A particle in a floor plan of 13 rectangles

· · · · A · · ·
· B C D E F G H
I J K L · · · ·
M · · · · · · ·

The columns are 3, 3, 4, 2, 1, 3, 2 and 1 wide, and the rows, from the top, 4, 1, 1 and 2 high. Bound the lowest eigenvalue λ of the continuum −∇² in the lettered region, with ψ = 0 on its walls. How is the kinetic energy shared between the directions?

Bounds, including the ranges in percent, are rounded outwards (lower ones down, upper ones up). Gaps and those ranges come from the printed bounds.

Enlarging the region lowers λ, so the enclosing 19×8 box gives λ ≥ π²(1/361 + 1/64) ≥ 0.1815. Rounding it into a disc of the same area 38 also lowers it (Faber–Krahn), so λ ≥ 2.4048²π/38 ≥ 0.4781. Along a wall-to-wall chord of length ℓ, the kinetic energy is at least π²/ℓ² per unit probability. Summed over the axis-parallel chords through a point, 1/ℓ² is 1/256 + 1/25 = 281/6400 in E; 1/144 + 1/9 = 17/144 in I; 1/9 + 1/9 = 2/9 in M; 1/256 + 1/4 = 65/256 in B, C and D; 1/144 + 1/4 = 37/144 in J, K and L; 1/256 + 1 = 257/256 in F, G and H; and no less in A. So λ ≥ 281π²/6400 ≥ 0.4333.

The inscribed 3×3 rectangle IM gives λ ≤ 2π²/9 ≤ 2.194.

Hersch's method gives each shared edge its own number p, and adds p∫ψ² over that edge to the energy on one side and −p∫ψ² on the other, which changes nothing in total. Each rectangle then separates into intervals with these Robin coefficients at their ends (∞ at walls), and λ is at least the lowest rectangle's level. The table gives each interval's two coefficients and its ground state, with rounded constants and coordinates measured within the rectangle, and adds up the exact levels, each rounded down.

rectangle | x ends: ground state | y ends: ground state | level ≥
A | (∞, ∞): sin(πx) | (−2.78, ∞): sinh(2.78(4−y)) | 9.869 − 7.729 = 2.140
B | (∞, 0.91): sin(0.806x) | (−0.46, ∞): sin(1.21(1−y)) | 0.649 + 1.455 = 2.104
C | (−0.91, −0.2): cosh(0.912(4−x) − 0.22) | (0.25, ∞): sin(1.72(1−y)) | −0.832 + 2.942 = 2.110
D | (0.2, 1.95): sin(0.737(2−x) + 0.36) | (−0.41, ∞): sin(1.26(1−y)) | 0.543 + 1.575 = 2.118
E | (−1.95, 2.78): sinh(1.94(1−x) + 0.86) | (∞, 2.78): sin(2.42y) | −3.747 + 5.877 = 2.130
F | (−2.78, 2.78): exp(−2.78x) | (∞, ∞): sin(πy) | −7.729 + 9.869 = 2.140
G | (−2.78, 2.8): sinh(2.78(2−x) + 2.8) | (∞, ∞): sin(πy) | −7.729 + 9.869 = 2.140
H | (−2.8, ∞): sinh(2.78(1−x)) | (∞, ∞): sin(πy) | −7.720 + 9.869 = 2.149
I | (∞, 1.09): sin(0.830x) | (−0.47, ∞): sin(1.20(1−y)) | 0.689 + 1.431 = 2.120
J | (−1.09, −0.24): cosh(1.09(3−x) − 0.22) | (∞, 0.46): sin(1.82y) | −1.199 + 3.307 = 2.108
K | (0.24, 1.09): sin(0.427(4−x) + 0.37) | (∞, −0.25): sin(1.39y) | 0.182 + 1.941 = 2.123
L | (−1.09, ∞): sinh(1.06(2−x)) | (∞, 0.41): sin(1.80y) | −1.122 + 3.223 = 2.101
M | (∞, ∞): sin(πx/3) | (∞, 0.47): sin(1.00y) | 1.096 + 1.008 = 2.104

Hence λ ≥ 2.101, set by L. Subdividing tightens this. Each row below uses the optimal p on its grid for the lower bound, and Rayleigh–Ritz with piecewise biquadratic functions for the upper one. Graded parts grow as 1:3:5:… from both ends.

parts per side | numbers p | functions | lower | upper | gap/upper | time
1 | 14 | 29 | 2.108 | 2.204 | 4.4% | 8 ms
2 equal | 80 | 161 | 2.142 | 2.183 | 1.9% | 20 ms
4 equal | 368 | 737 | 2.157 | 2.173 | 0.74% | 60 ms
8 equal | 1568 | 3137 | 2.1641 | 2.1703 | 0.29% | 0.2 s
8 graded | 1568 | 3137 | 2.1671 | 2.1697 | 0.12% | 0.3 s
16 graded | 6464 | 12929 | 2.16877 | 2.16948 | 0.033% | 0.7 s

The certificate's 2.101 closes 96% of the gap between Faber–Krahn's 0.4781 and the upper bound 2.16948.

Let T be the ground state's kinetic energy along the x axis. Multiplying that term by t is the same as dividing lengths along the axis by √t, and the new level is at most 2.16948 + (t − 1)T.

t | lower | upper | hence
0.25 | 1.3678 | 1.3681 | T ≤ 1.07
0.64 | 1.7860 | 1.7868 | T ≤ 1.07
0.81 | 1.9670 | 1.9680 | T ≤ 1.07
1.21 | 2.3894 | 2.3911 | T ≥ 1.04
1.44 | 2.6201 | 2.6221 | T ≥ 1.02
4 | 2.47 | 2.92 | T ≥ 0.100

With 2.16877 ≤ λ ≤ 2.16948, T is 47% to 50% of λ along x (the best trial state has 48.8%).